Which of these steps are valid? Checking proposed lower bounds for the ³P° energy of Mn¹⁷⁺

In Mn¹⁷⁺, N = 8 electrons move around a fixed nucleus of charge Z = 25. In atomic units their nonrelativistic Hamiltonian is H = Σ h_i + Σ 1/r_ij, with h = −½∇² − Z/r and the second sum over the 28 pairs. We bound E, the lowest energy with total spin S = 1, orbital angular momentum L = 1 and odd parity, in the continuum and not just in a basis set. H conserves those and the z components of S and L, so we fix them all. States and levels of H always mean those of this sector. Working is shown rounded, but the final bounds have been verified in interval arithmetic from the exact integrals. Bounds on E are rounded outwards, and other bounds may be too. Some working uses unrounded values, so its last digits may not match, and a number printed as zero may only be small.

Shells and pairs
The levels of h are −Z²/2n², which is −312.5 for the K shell (1s) and −78.125 for the L shell (2s and 2p). Call everything orthogonal to them external, or X. There h ≥ −Z²/18 = −34.7. The lowest occupation of the shells is K²L⁶, with a one-electron energy of −(7/4)Z² = −1093.75. Its only ³P° term comes from the configuration 1s² 2s 2p⁵. Call it Φ. Here are the hydrogenic pair states, with the mean number of pairs that Φ has in each.
pair | number | ⟨r₁₂⟩ | ⟨1/r₁₂⟩
1s² ¹S | 1 | 0.08750 | 15.62
1s2s ¹S | 1/2 | 0.2468 | 5.796
1s2s ³S | 3/2 | 0.2505 | 4.698
1s2p ¹P° | 5/2 | 0.2043 | 6.497
1s2p ³P° | 15/2 | 0.2153 | 5.643
2s² ¹S | 0 | 0.3386 | 3.760
2s2p ¹P° | 1 | 0.2691 | 4.785
2s2p ³P° | 4 | 0.3563 | 3.320
2p² ¹S | 2/3 | 0.2733 | 5.420
2p² ³P | 6 | 0.2888 | 4.102
2p² ¹D | 10/3 | 0.2826 | 4.629
The pairs 2s² ¹S and 2p² ¹S have the same symmetry. The element between them is 0.07551 for r₁₂.

The upper bound
Summed over the pairs, the repulsion is 15.62 + (1/2)·5.796 + (3/2)·4.698 + (5/2)·6.497 + (15/2)·5.643 + 4.785 + 4·3.320 + (2/3)·5.420 + 6·4.102 + (10/3)·4.629 = 145.9, so the hydrogenic state has the energy −947.9. With Z − q in place of Z in its orbitals, it has −(7/4)(Z² − q²) + 5.834(Z − q). That is least at q = 1.67, and gives E ≤ −952.7. Hydrogenic orbitals with the separate charges 24.6 for 1s, 23.1 for 2s and 21.6 for 2p, made orthogonal in order of n, give E ≤ −955.8.

A valid lower bound to start from
Bazley's inequality says that 1/r₁₂ ≥ Π(Π r₁₂ Π)⁻¹Π for any projector Π on pair states. For each pair we may choose Π according to where the other electrons are, since that commutes with everything that acts on the pair. Take Π to project on the KK, KL or LL pair states, whichever makes the number of K electrons 2. The resulting Hamiltonian conserves the occupation of the shells. With two K electrons, each pair within the K and L shells keeps a repulsion of 1/⟨r₁₂⟩. The exception is 2s² ¹S with 2p² ¹S, whose 2 × 2 matrix has to be inverted. That gives them 3.147 and 3.899, with −0.8696 between them. All other pairs keep nothing.

Φ keeps a repulsion of 11.43 + (1/2)·4.052 + (3/2)·3.993 + (5/2)·4.894 + (15/2)·4.646 + 3.717 + 4·2.807 + (2/3)·3.899 + 6·3.463 + (10/3)·3.539 = 116.6, which gives an energy of −977.1. Each other occupation that occurs in the sector has a floor under its energy.
occupation | one-electron energy ≥ | lowest term | repulsion kept | floor
K²L⁵X | −1050.3 | 1s² 2s² 2p³ ⁴S° | 87.4 | −962.9
K²L⁴X² | −1006.9 | 1s² 2s² 2p² with 1s² 2p⁴ ³P | 65.0 | −942.0
Of the remaining occupations that symmetry doesn't rule out, K²L³X³ has the lowest floor, −917.6.
So −977.2 ≤ E ≤ −955.8. Here, as exercises, are some proposals for other steps that a proof might take. We set them knowing the answers, and any of them may be wrong on purpose. An operator inequality has to hold in every state, so one test function can refute it, but only an argument can confirm it.

Proposal 1
For the pair state ψ = 1s2p ³P°, use 1/r₁₂ ≥ w|ψ⟩⟨ψ| with w = 1/(⟨r₁⟩ + ⟨r₂⟩), from the orbitals' mean radii.
Check: Here w = 1/(0.06000 + 0.2000) = 3.85. The sharpest test is the function f = r₁₂ψ, for which the left side is ⟨f|1/r₁₂|f⟩ = ⟨r₁₂⟩ = 0.215 and the right side is w⟨r₁₂⟩² = 0.178. So the step is valid, and follows from Bazley's inequality, which keeps 1/0.2153 = 4.65.

Proposal 2
Give both ψ = 1s2p ¹P° and the excited pair ψ′ = 1s3p ¹P° some repulsion, with 1/r₁₂ ≥ 3.63|ψ⟩⟨ψ| + 1.6|ψ′⟩⟨ψ′|.
Check: The mean distances are 0.2043 and 0.5033, whose inverses are 4.89 and 1.99, so each term would be valid alone. But the two states have the same symmetry, and r₁₂ has an element of size 0.0709 between them. The sum is valid exactly if the 2 × 2 matrix of r₁₂ is at most diag(1/3.63, 1/1.6). The diagonal margins are 0.0712 and 0.122, and their geometric mean, 0.0931, has to be at least that element. So the step is valid. The second coefficient could go up to 1.74.

Proposal 3
Suppose that an outer electron feels the screening potential 4.9/(r + 0.06). Make its levels exactly solvable, with 4.9/(r + 0.06) ≥ 2.9/r − 0.017/r².
Check: Multiplied by r²(r + 0.06), this says that 2.00r² − 0.157r + 0.00102 ≥ 0. That needs 0.157 to be at most 2√(2.00·0.00102) = 0.0903. So the step is false. At r = 0.0393 the two sides are 49.4 and 62.9.

Proposal 4
Pay for the singularity with Hardy's inequality. For singlet pairs such as 1s2s ¹S, use −½∇₁² − ½∇₂² ≥ 0.2/r₁₂².
Check: The pair's kinetic energy is that of its centre of mass, which can be as small as we like, plus −∇² in the relative position. A singlet's relative motion has even angular momentum, at least l = 0. Writing its radial function as y(log r)/√r turns ⟨−∇² − c/r²⟩ into ∫[y′² + ((l + ½)² − c)y²], and y can vary as slowly as we like. So the limit is c = 0.25, and the step is valid. That pair state alone wouldn't have told us, as its two sides are 390.625 and 17.1.

Proposal 5
Let each K electron screen the others like a point charge of 0.7. That is, for a pair with exactly one electron in the 1s orbital, take the mean of 1/r₁₂ to be at least 0.7 times the other electron's mean of 1/r.
Check: An L electron has ⟨1/r⟩ = Z/4. So the KL pairs of Φ would need a repulsion of at least 52.5, and have (1/2)·5.796 + (3/2)·4.698 + (5/2)·6.497 + (15/2)·5.643 = 68.5. So it holds in Φ. But it is false as an inequality, since an electron close to the nucleus has any large 1/r, while the potential of the 1s cloud never exceeds 25.

Proposal 6
By the Pauli principle, the pair state 2p² ¹S holds at most 4/3 pairs.
Check: Φ has 2/3. But pairs aren't fermions. That state is an equal sum over three pairs of spin orbitals, and each of those acts as a quasi-spin ½, up if it is full and down if it is empty. The number of pairs in the state is S₊S₋/3 = (S + M)(S − M + 1)/3. The most is at S = 3/2 and M = 1/2, which is 2p⁴ ¹S, with 2·2/3 = 4/3. So the step is valid.